Quantum free energy of scalar vibrations on the stacked Shastry–Sutherland lattice with two types of bond at T = 1/10

The infinite stacked Shastry–Sutherland lattice has sites A, B, C and D in each cell (r₁,r₂,r₃). With a bare letter meaning cell 0, the bonds of type 1 are the translates of A–B, A–B(1,0,0), A–C, A–C(0,−1,0), A–D(1,−1,0), B–C, B–D, B–D(0,−1,0), C–D and C–D(1,0,0); those of type 2 are the translates of A–A(0,0,1), B–B(0,0,1), C–C(0,0,1) and D–D(0,0,1). Each site has one displacement u, with mass 1. Bonds have energy ½κ(u − u′)², with κ = 1 on type 1 and 2 on type 2. With ħ and Boltzmann's constant 1, bound W, the excess of the quantum over the classical free energy per mode.

Bounds are rounded outwards (lower ones down, upper ones up), and the gaps between them come from the printed numbers.

W is the mean of g = T ln(sinh y/y), y = 5√x, over the eigenvalues x = ω² of D, the matrix of force constants. As a sum of T ln(1 + x/ν²) over Matsubara frequencies ν, g(x) has derivatives of alternating sign. The largest absolute row sum of D is 18, so x ≤ 18.

Summing the squares in a row of Dᵏ gives the diagonal of D²ᵏ.
D²: 9² + 2×2² + 5×1² = 94; D⁴: 94² + 2×36² + 4×17² + 16² + 12×4² + 3×2² + 8×1² = 13052; D⁶: 1074² + 2×540² + 4×251² + 222² + 2×108² + 8×102² + 2×96² + 52² + 2×50² + 4×24² + 4×23² + 16×12² + 2×8² + 16×6² + 4×3² + 4×2² + 8×1² = 2178148.

For k = 0, 1, …, the moments mₖ = ⟨xᵏ⟩ begin 1, 9, 94, 1074, 13052, 165844, 2178148, 29334804. The means of (18 − x)xᵏ begin 9, 68, 618, 6280, 69092, 807044.

A Gauss, Radau or Lobatto rule replaces the spectrum by a few weighted nodes with the same moments up to order K, fixing none, one or both ends of x's range as nodes. The others are the roots of a polynomial that is orthogonal under the weight which vanishes at those ends. The rule integrates a Hermite interpolant of g, whose remainder has one sign, so rules with a node at 0 give lower bounds and the others upper bounds.
K = 1: Lobatto gives (1/2) g(0) + (1/2) g(18), so W ≥ 0.873.
   Gauss gives g(9), so W ≤ 1.160.
K = 2: Radau gives (13/94) g(0) + (81/94) g(94/9), so W ≥ 1.092.
   Radau gives (81/94) g(68/9) + (13/94) g(18) ≈ 0.899 + 0.242, so W ≤ 1.141.
K = 3: Lobatto gives (469/5562) g(0) + 0.8396 g(309/34) + (415/5454) g(18) ≈ 0 + 0.9796 + 0.1329, so W ≥ 1.112.
   Gauss, from the roots of 13x² − 228x + 830, gives 0.4681 g(5.156) + 0.53194 g(12.382) ≈ 0.3853 + 0.7465, so W ≤ 1.132.
K = 4: Radau, from the roots of 415x² − 8256x + 36706, gives 0.0384678 g(0) + 0.567870 g(6.70749) + 0.393662 g(13.1865) ≈ 0 + 0.5506 + 0.5733, so W ≥ 1.1239.
   Radau, from the roots of 469x² − 7248x + 22558, gives 0.3455 g(4.320) + 0.622444 g(11.1344) + 0.03205 g(18) ≈ 0.2542 + 0.8202 + 0.0560, so W ≤ 1.1304.
K = 5: Lobatto, from the roots of 11279x² − 204304x + 815114, gives 0.02820 g(0) + 0.47013 g(5.9331) + 0.4845 g(12.18) + 0.01719 g(18) ≈ 0 + 0.4225 + 0.6733 + 0.0300, so W ≥ 1.1258.
   Gauss, from the roots of 353x³ − 8942x² + 64886x − 122548, gives 0.171660 g(2.9448) + 0.557035 g(8.47265) + 0.271305 g(13.914) ≈ 0.09849 + 0.62293 + 0.40782, so W ≤ 1.1293.
K = 6: Radau, from the roots of 122548x³ − 3452517x² + 29452984x − 73341526, gives 0.01615 g(0) + 0.26815 g(4.4244) + 0.50086 g(9.4804) + 0.2148 g(14.27) ≈ 0 + 0.2003 + 0.5994 + 0.3277, so W ≥ 1.1274.
   Radau, from the roots of 206888x³ − 4847265x² + 31947392x − 52896614, gives 0.13065 g(2.5079) + 0.51836 g(7.7263) + 0.34350 g(13.195) + 0.007488 g(18) ≈ 0.06736 + 0.54807 + 0.50048 + 0.01308, so W ≤ 1.1290.

Gaps are relative to the last row's midpoint, W ≈ 1.13, and some odd K are skipped.
K | W ≥ | W ≤ | gap/W
6 | 1.1274 | 1.1290 | 0.14%
7 | 1.12787 | 1.12877 | 0.080%
8 | 1.12824 | 1.12870 | 0.041%
10 | 1.12844 | 1.12861 | 0.015%
12 | 1.128514 | 1.128577 | 0.0056%
14 | 1.128538 | 1.128564 | 0.0023%
16 | 1.128547 | 1.128559 | 0.0011%
These rules and 16 exact moments took 0.2 s. The Wigner–Kirkwood series begins 15/4 − 1175/36 + 111875/189 − 10196875/756 ≈ −12925, with growing terms. Over a range of T, K = 8 gives:
T | W ≥ | W ≤
2/5 | 0.678332 | 0.678335
1/5 | 0.932743 | 0.932832
1/10 | 1.12824 | 1.12870
1/20 | 1.26036 | 1.26129
1/40 | 1.3436 | 1.3449

The derivatives of √x and ln x alternate too, so the K = 16 rules put the zero-point energy per mode at 1.46270 ≤ ⟨ω⟩/2 ≤ 1.46289. For the classical free energy T⟨ln(ω/T)⟩ they give only the upper bound 0.3344, since the lower rule has a node at ω = 0.